Ising model on the lattice of A15 chains: how to share the energy among clusters

The infinite lattice of A15 chains has sites (0,2,−1), (2,−1,0), (2,1,0), (0,2,1), (−1,0,2), (1,0,2), repeated with periods (4,0,0), (0,4,0) and (0,0,4), with metric R² = x² + y² + z². Each site has a spin σ = ±1, and H = Σ J σᵢσⱼ − Σ h σᵢ, counting each pair once, with couplings labelled by symmetry class.

class | R² | example | pairs per site
1 | 4 | (2,−1,0) to (2,1,0) | 1
2 | 6 | (2,1,0) to (0,2,1) | 4

Bound the ground-state energy per site, E₀, for (J₁, J₂, h) = (1, 1, 5), (−5, 2, 6) and (5, 2, 12).

With spatial averages M = ⟨σ⟩ and C = ⟨σᵢσⱼ⟩, the energy per site is E = J₁C₁ + 4J₂C₂ − hM. If a cluster's energy ε averages to E over its symmetry images, then E₀ ≥ min ε. Equal shares divide each coefficient by the number of such terms in the cluster. Optimized shares, from a linear program, move weight between terms that are congruent under the lattice's symmetries. Consistent marginals also allow differences of congruent products that are not in H, which average to zero too. Every bound is checked exactly on all states. The clusters need not be nested, and a site's letter also stands for its value.

sites | cluster | terms in M, C₁, C₂ | states up to symmetry
6 | a (0,2,−1), b (−2,1,0), c (2,1,0), d (−2,3,0), e (2,3,0), f (0,2,1) | 6, 3, 8 | 21
8 | a (0,2,−1), b (4,2,−1), c (−2,1,0), d (2,1,0), e (−2,3,0), f (2,3,0), g (0,2,1), k (4,2,1) | 8, 4, 12 | 55
12 | a (−1,0,−2), b (1,0,−2), c (0,−2,−1), d (0,2,−1), e (−2,−1,0), f (2,−1,0), g (−2,1,0), k (2,1,0), l (0,−2,1), m (0,2,1), o (−1,0,2), p (1,0,2) | 12, 6, 24 | 220
13 | a (6,−1,0), b (6,1,0), c (0,−2,1), d (0,2,1), e (−1,0,2), f (1,0,2), g (3,0,2), k (5,0,2), l (7,0,2), m (0,−2,3), o (0,2,3), p (6,−1,4), r (6,1,4) | 13, 8, 16 | 1256

The 6-site cluster can be checked by hand. The table below lists its states up to symmetry, with their sums of the terms in M, C₁, C₂, and their energies.
For (1, 1, 5), equal shares for (M, C₁, C₂) are (−5/6, 1/3, 1/2), which gives ε₁ ≥ −14/3. Adding −(5/12)(a + f) + (5/24)(b + c + d + e), which averages to 0, gives ε₁′ ≥ −3.
For (−5, 2, 6), equal shares are (−1, −5/3, 1), which gives ε₂ ≥ −15. Adding −(1/2)(a + f) + (1/4)(b + c + d + e), which averages to 0, gives ε₂′ ≥ −13.
For (5, 2, 12), equal shares are (−2, 5/3, 1), which gives ε₃ ≥ −7. Adding −(1/4)(a + f) + (1/8)(b + c + d + e) − (1/24)(bd + ce) + (1/12)af, which averages to 0, gives ε₃′ ≥ −6.

abcdef | sums of its terms | 6ε₁ | 12ε₁′ | 3ε₂ | 6ε₂′ | 3ε₃ | 2ε₃′
++++++ | 6, 3, 8 | 0 | 0 | −9 | −18 | 3 | 2
+++++− | 4, 1, 0 | −18 | −26 | −17 | −28 | −19 | −12
++++−+ | 4, 1, 4 | −6 | −17 | −5 | −13 | −7 | −5
++++−− | 2, −1, 0 | −12 | −19 | −1 | 1 | −17 | −11
+++−−+ | 2, −1, 0 | −12 | −34 | −1 | −8 | −17 | −12
+++−−− | 0, −3, 0 | −6 | −12 | 15 | 30 | −15 | −10
++−+−+ | 2, 3, 0 | −4 | −18 | −21 | −48 | 3 | 1
++−+−− | 0, 1, 0 | 2 | 4 | −5 | −10 | 5 | 3
++−−++ | 2, −1, 0 | −12 | −34 | −1 | −8 | −17 | −12
++−−+− | 0, −3, 0 | −6 | −12 | 15 | 30 | −15 | −10
++−−−+ | 0, 1, −4 | −10 | −35 | −17 | −43 | −7 | −6
++−−−− | −2, −1, 0 | 8 | 11 | 11 | 19 | 7 | 4
+−−−−+ | −2, 3, −8 | −8 | −36 | −33 | −78 | 3 | 0
+−−−−− | −4, 1, 0 | 22 | 34 | 7 | 8 | 29 | 18
−++++− | 2, 3, −8 | −28 | −36 | −45 | −78 | −21 | −12
−+++−− | 0, 1, −4 | −10 | −5 | −17 | −25 | −7 | −3
−++−−− | −2, −1, 0 | 8 | 26 | 11 | 28 | 7 | 6
−+−+−− | −2, 3, 0 | 16 | 42 | −9 | −12 | 27 | 19
−+−−+− | −2, −1, 0 | 8 | 26 | 11 | 28 | 7 | 6
−+−−−− | −4, 1, 4 | 34 | 73 | 19 | 41 | 41 | 28
−−−−−− | −6, 3, 8 | 60 | 120 | 27 | 54 | 75 | 50

For (1, 1, 5), take σ = −1 only where 2x + y + z ≡ 1, 3 mod 8 (12-site cell). Its moments (M, C₁, C₂) are (1/3, 1/3, −1/3), so E₀ ≤ −8/3. The table gives a lowest state of each cluster under equal shares, and its lower bounds. Gaps, in brackets, are relative to the ordering energy (a uniformly random configuration’s energy minus this one’s), 8/3. Consistent marginals gain nothing over optimized shares on these clusters. An entry “same” repeats the bound to its left.

sites | lowest state | equal | optimized
6 | −++++− | −14/3 (75%) | −3 (13%)
8 | +++−−−++ | −41/12 (28%) | −3 (13%)
12 | +++−−−+++++− | −8/3 | same
13 | ++++−−+−−++++ | −141/26 (103%) | −3 (13%)

So E₀ = −8/3. On 6 sites equal shares pick −++++−, which, averaged over the cluster's symmetries, gives ⟨b⟩ = 1 but ⟨a⟩ = −1, although these are congruent.

For (−5, 2, 6), take σ = −1 only where y ≡ 1 mod 2 (6-site cell). Its moments are (1/3, 1, −1/3), so E₀ ≤ −29/3. Gaps, in brackets, are relative to the ordering energy, 29/3. Consistent marginals gain nothing over optimized shares on these clusters.

sites | lowest state | equal | optimized
6 | −++++− | −15 (55%) | −13 (34%)
8 | ++−−−−++ | −13 (34%) | same
12 | ++++−−−−++++ | −29/3 | same
13 | ++++−−−−−++++ | −187/13 (49%) | −13 (34%)

So E₀ = −29/3.

For (5, 2, 12), take σ = −1 only at (1,0,−2), (−2,−1,0), (2,5,0), (0,2,1), (3,0,2), (0,−2,3), with periods (4,4,4), (4,−4,4), (−4,4,4) (24-site cell). Its moments are (1/2, 0, 0), so E₀ ≤ −6. Gaps, in brackets, are relative to the ordering energy, 6. Consistent marginals gain nothing over optimized shares on these clusters.

sites | lowest state | equal | optimized
6 | −++++− | −7 (17%) | −6
8 | ++++++−− | −6 | same
12 | +++−−−+++++− | −7 (17%) | same
13 | ++++−−+−−++++ | −263/26 (69%) | −6

So E₀ = −6.

The linear programs for the two largest clusters took 0.09 s on 12 sites and 0.4 s on 13 sites.